Single positivity conditions for spinless fermions on a graph of six sites and seven bonds

The c are fermion operators, and n = c†c. There are N particles. Enclose the lowest eigenvalue E₀ of
  (a) H = 3n₁n₂ + 3n₁n₃ + 6n₂n₃ + 6n₃n₄ + 6n₃n₅ + 6n₄n₆ + 6n₅n₆ + (c†₁c₂ − c†₁c₃ + c†₂c₃ − c†₃c₄ + c†₃c₅ − c†₄c₆ − c†₅c₆ + h.c.); N = 2
  (b) H = 6n₁n₂ + 4n₁n₃ + 4n₂n₃ + 6n₃n₄ + 6n₃n₅ + 4n₄n₆ + 4n₅n₆ − (c†₁c₂ + c†₁c₃ + c†₂c₃ − c†₃c₄ + c†₃c₅ + c†₄c₆ + c†₅c₆ + h.c.); N = 2

Bounds are rounded outwards (lower ones down, upper ones up). Percentages come from the rounded numbers as printed.

(a) H is unchanged by complex conjugation. Average the ground state over the group that this generates, and write ≃ between operators that then have equal means. Then H ≃ 2c†₁c₂ − 2c†₁c₃ + 2c†₂c₃ − 2c†₃c₄ + 2c†₃c₅ − 2c†₄c₆ − 2c†₅c₆ + 3n₁n₂ + 3n₁n₃ + 6n₂n₃ + 6n₃n₄ + 6n₃n₅ + 6n₄n₆ + 6n₅n₆. The aim is to write this as a constant plus positive multiples of operators P with ⟨P⟩ ≥ 0. Below, |A|² is A†A. The standard conditions D, Q and G are A†A for A made of cc, c†c† and c†c, while T1 and T2 are A†A + AA† for ccc and c†cc.

With inequalities on single sites and bonds, the operators are
  P₁ = 2 − Σn (mean 0)
  P₂ = n₁n₂ (D)
  P₃ = |n₁(1 − n₂) + c†₁c₂|² = n₁ + n₂ − 2n₁n₂ + (c†₁c₂ + h.c.) ≃ n₁ + n₂ + 2c†₁c₂ − 2n₁n₂
  P₄ = n₁n₃ (D)
  P₅ = |n₁(1 − n₃) − c†₁c₃|² = n₁ + n₃ − 2n₁n₃ − (c†₁c₃ + h.c.) ≃ n₁ + n₃ − 2c†₁c₃ − 2n₁n₃
  P₆ = |2n₁(1 − n₃) − c†₁c₃|² = 4n₁ + n₃ − 5n₁n₃ − (2c†₁c₃ + h.c.) ≃ 4n₁ + n₃ − 4c†₁c₃ − 5n₁n₃
  P₇ = n₂n₃ (D)
  P₈ = |n₂(1 − n₃) + c†₂c₃|² = n₂ + n₃ − 2n₂n₃ + (c†₂c₃ + h.c.) ≃ n₂ + n₃ + 2c†₂c₃ − 2n₂n₃
  P₉ = |2n₂(1 − n₃) + c†₂c₃|² = 4n₂ + n₃ − 5n₂n₃ + (2c†₂c₃ + h.c.) ≃ 4n₂ + n₃ + 4c†₂c₃ − 5n₂n₃
  P₁₀ = n₃n₄ (D)
  P₁₁ = |n₃(1 − n₄) − c†₃c₄|² = n₃ + n₄ − 2n₃n₄ − (c†₃c₄ + h.c.) ≃ n₃ + n₄ − 2c†₃c₄ − 2n₃n₄
  P₁₂ = |n₃(1 − n₄) − 2c†₃c₄|² = n₃ + 4n₄ − 5n₃n₄ − (2c†₃c₄ + h.c.) ≃ n₃ + 4n₄ − 4c†₃c₄ − 5n₃n₄
  P₁₃ = n₃n₅ (D)
  P₁₄ = |n₃(1 − n₅) + c†₃c₅|² = n₃ + n₅ − 2n₃n₅ + (c†₃c₅ + h.c.) ≃ n₃ + n₅ + 2c†₃c₅ − 2n₃n₅
  P₁₅ = |n₃(1 − n₅) + 2c†₃c₅|² = n₃ + 4n₅ − 5n₃n₅ + (2c†₃c₅ + h.c.) ≃ n₃ + 4n₅ + 4c†₃c₅ − 5n₃n₅
  P₁₆ = n₄n₆ (D)
  P₁₇ = |n₄(1 − n₆) − c†₄c₆|² = n₄ + n₆ − 2n₄n₆ − (c†₄c₆ + h.c.) ≃ n₄ + n₆ − 2c†₄c₆ − 2n₄n₆
  P₁₈ = |n₄(1 − n₆) − 2c†₄c₆|² = n₄ + 4n₆ − 5n₄n₆ − (2c†₄c₆ + h.c.) ≃ n₄ + 4n₆ − 4c†₄c₆ − 5n₄n₆
  P₁₉ = n₅n₆ (D)
  P₂₀ = |n₅(1 − n₆) − c†₅c₆|² = n₅ + n₆ − 2n₅n₆ − (c†₅c₆ + h.c.) ≃ n₅ + n₆ − 2c†₅c₆ − 2n₅n₆
Then 13H ≃ 34P₁ + 65P₂ + 13P₃ + 69P₄ + 5P₅ + 4P₆ + 108P₇ + 5P₈ + 4P₉ + 110P₁₀ + P₁₁ + 6P₁₂ + 108P₁₃ + 5P₁₄ + 4P₁₅ + 108P₁₆ + 5P₁₇ + 4P₁₈ + 104P₁₉ + 13P₂₀ − 68, so E₀ ≥ −68/13 ≥ −5.2308.

Allowing triangles too, the new operators are
  P₂₁ = |c₁ − c₂ − c₃|² = n₁ + n₂ + n₃ − (c†₁c₂ + c†₁c₃ − c†₂c₃ + h.c.) ≃ n₁ + n₂ + n₃ − 2c†₁c₂ − 2c†₁c₃ + 2c†₂c₃
  P₂₂ = n₁n₂n₃ + (1 − n₁)(1 − n₂)(1 − n₃) = 1 − n₁ − n₂ − n₃ + n₁n₂ + n₁n₃ + n₂n₃ (T1)
Then H ≃ 2P₁ + 6P₂ + 2P₃ + 2P₄ + 5P₇ + 8P₁₀ + P₁₁ + 8P₁₃ + P₁₄ + 8P₁₆ + P₁₇ + 8P₁₉ + P₂₀ + P₂₁ + P₂₂ − 5, so E₀ ≥ −5.

For an upper bound, take the state (unnormalized; a ket lists its sites' occupations, and its own creation operators stand in the order of those sites):
  4|100100⟩ + 4|100010⟩ + 7|100001⟩ − 4|010100⟩ − 4|010010⟩ − 7|010001⟩ + 2|001100⟩ + 2|001010⟩ + 6|001001⟩ + 2|000110⟩ + |000101⟩ − |000011⟩ on sites 1, 2, 3, 4, 5 and 6, with ⟨c†₁c₂⟩ = −81/212, ⟨c†₁c₃⟩ = 29/106, ⟨c†₂c₃⟩ = −29/106, ⟨c†₃c₄⟩ = 5/106, ⟨c†₃c₅⟩ = −5/106, ⟨c†₄c₆⟩ = ⟨c†₅c₆⟩ = 35/106, ⟨n₁n₂⟩ = ⟨n₁n₃⟩ = ⟨n₂n₃⟩ = 0, ⟨n₃n₄⟩ = ⟨n₃n₅⟩ = 1/53, ⟨n₄n₆⟩ = ⟨n₅n₆⟩ = 1/212
This gives 2·(−81/212) − 2·(29/106) + 2·(−29/106) − 2·(5/106) + 2·(−5/106) − 4·(35/106) = −357/106 from the hopping and 12·(1/53) + 12·(1/212) = 15/53 from the interaction. So ⟨H⟩ = −327/106 ≤ −3.0849.

Hence −5 ≤ E₀ ≤ −3.0849, a gap of 57% of the energy that the trial state gains by hopping (3.368). Numerically (uncertified) E₀ ≈ −3.0946, so the lower bound has over 99% of the slack.

(b) H is unchanged by complex conjugation and the site permutation (1 2). Average the ground state over the group that these generate, and write ≃ between operators that then have equal means. Then H ≃ −2c†₁c₂ − 4c†₁c₃ + 2c†₃c₄ − 2c†₃c₅ − 2c†₄c₆ − 2c†₅c₆ + 6n₁n₂ + 8n₁n₃ + 6n₃n₄ + 6n₃n₅ + 4n₄n₆ + 4n₅n₆.

With inequalities on single sites and bonds, the operators are
  P₁ = 2 − Σn ≃ 2 − 2n₁ − n₃ − n₄ − n₅ − n₆ (mean 0)
  P₂ = n₁n₂ (D)
  P₃ = |n₁(1 − n₂) − c†₁c₂|² = n₁ + n₂ − 2n₁n₂ − (c†₁c₂ + h.c.) ≃ 2n₁ − 2c†₁c₂ − 2n₁n₂
  P₄ = n₁n₃ (D)
  P₅ = |n₁(1 − n₃) − c†₁c₃|² = n₁ + n₃ − 2n₁n₃ − (c†₁c₃ + h.c.) ≃ n₁ + n₃ − 2c†₁c₃ − 2n₁n₃
  P₆ = |2n₁(1 − n₃) − c†₁c₃|² = 4n₁ + n₃ − 5n₁n₃ − (2c†₁c₃ + h.c.) ≃ 4n₁ + n₃ − 4c†₁c₃ − 5n₁n₃
  P₇ = n₃n₄ (D)
  P₈ = |n₃(1 − n₄) + c†₃c₄|² = n₃ + n₄ − 2n₃n₄ + (c†₃c₄ + h.c.) ≃ n₃ + n₄ + 2c†₃c₄ − 2n₃n₄
  P₉ = |n₃(1 − n₄) + 2c†₃c₄|² = n₃ + 4n₄ − 5n₃n₄ + (2c†₃c₄ + h.c.) ≃ n₃ + 4n₄ + 4c†₃c₄ − 5n₃n₄
  P₁₀ = n₃n₅ (D)
  P₁₁ = |n₃(1 − n₅) − c†₃c₅|² = n₃ + n₅ − 2n₃n₅ − (c†₃c₅ + h.c.) ≃ n₃ + n₅ − 2c†₃c₅ − 2n₃n₅
  P₁₂ = |n₃(1 − n₅) − 2c†₃c₅|² = n₃ + 4n₅ − 5n₃n₅ − (2c†₃c₅ + h.c.) ≃ n₃ + 4n₅ − 4c†₃c₅ − 5n₃n₅
  P₁₃ = n₄n₆ (D)
  P₁₄ = |n₄(1 − n₆) − c†₄c₆|² = n₄ + n₆ − 2n₄n₆ − (c†₄c₆ + h.c.) ≃ n₄ + n₆ − 2c†₄c₆ − 2n₄n₆
  P₁₅ = |n₄(1 − n₆) − 2c†₄c₆|² = n₄ + 4n₆ − 5n₄n₆ − (2c†₄c₆ + h.c.) ≃ n₄ + 4n₆ − 4c†₄c₆ − 5n₄n₆
  P₁₆ = n₅n₆ (D)
  P₁₇ = |n₅(1 − n₆) − c†₅c₆|² = n₅ + n₆ − 2n₅n₆ − (c†₅c₆ + h.c.) ≃ n₅ + n₆ − 2c†₅c₆ − 2n₅n₆
Then 13H ≃ 34P₁ + 104P₂ + 13P₃ + 164P₄ + 10P₅ + 8P₆ + 110P₇ + P₈ + 6P₉ + 108P₁₀ + 5P₁₁ + 4P₁₂ + 82P₁₃ + 5P₁₄ + 4P₁₅ + 78P₁₆ + 13P₁₇ − 68, so E₀ ≥ −68/13 ≥ −5.2308.

Allowing triangles too, the new operators are
  P₁₈ = |c₁ + c₂ − c₃|² = n₁ + n₂ + n₃ + (c†₁c₂ − c†₁c₃ − c†₂c₃ + h.c.) ≃ 2n₁ + n₃ + 2c†₁c₂ − 4c†₁c₃
  P₁₉ = n₁n₂n₃ + (1 − n₁)(1 − n₂)(1 − n₃) = 1 − n₁ − n₂ − n₃ + n₁n₂ + n₁n₃ + n₂n₃ ≃ 1 − 2n₁ − n₃ + n₁n₂ + 2n₁n₃ (T1)
Then H ≃ 2P₁ + 9P₂ + 2P₃ + 6P₄ + 8P₇ + P₈ + 8P₁₀ + P₁₁ + 6P₁₃ + P₁₄ + 6P₁₆ + P₁₇ + P₁₈ + P₁₉ − 5, so E₀ ≥ −5.

For an upper bound, take the state:
  4|100100⟩ + 4|100010⟩ + 7|100001⟩ + 4|010100⟩ + 4|010010⟩ + 7|010001⟩ + 2|001100⟩ + 2|001010⟩ + 6|001001⟩ − 2|000110⟩ − |000101⟩ + |000011⟩ on sites 1, 2, 3, 4, 5 and 6, with ⟨c†₁c₂⟩ = 81/212, ⟨c†₁c₃⟩ = ⟨c†₂c₃⟩ = 29/106, ⟨c†₃c₄⟩ = −5/106, ⟨c†₃c₅⟩ = 5/106, ⟨c†₄c₆⟩ = ⟨c†₅c₆⟩ = 35/106, ⟨n₁n₂⟩ = ⟨n₁n₃⟩ = ⟨n₂n₃⟩ = 0, ⟨n₃n₄⟩ = ⟨n₃n₅⟩ = 1/53, ⟨n₄n₆⟩ = ⟨n₅n₆⟩ = 1/212
This gives −2·(81/212) − 4·(29/106) + 2·(−5/106) − 2·(5/106) − 4·(35/106) = −357/106 from the hopping and 12·(1/53) + 8·(1/212) = 14/53 from the interaction. So ⟨H⟩ = −329/106 ≤ −3.1037.

Hence −5 ≤ E₀ ≤ −3.1037, a gap of 56% of the energy that the trial state gains by hopping (3.368). Numerically E₀ ≈ −3.1133, so the lower bound has over 99% of the slack.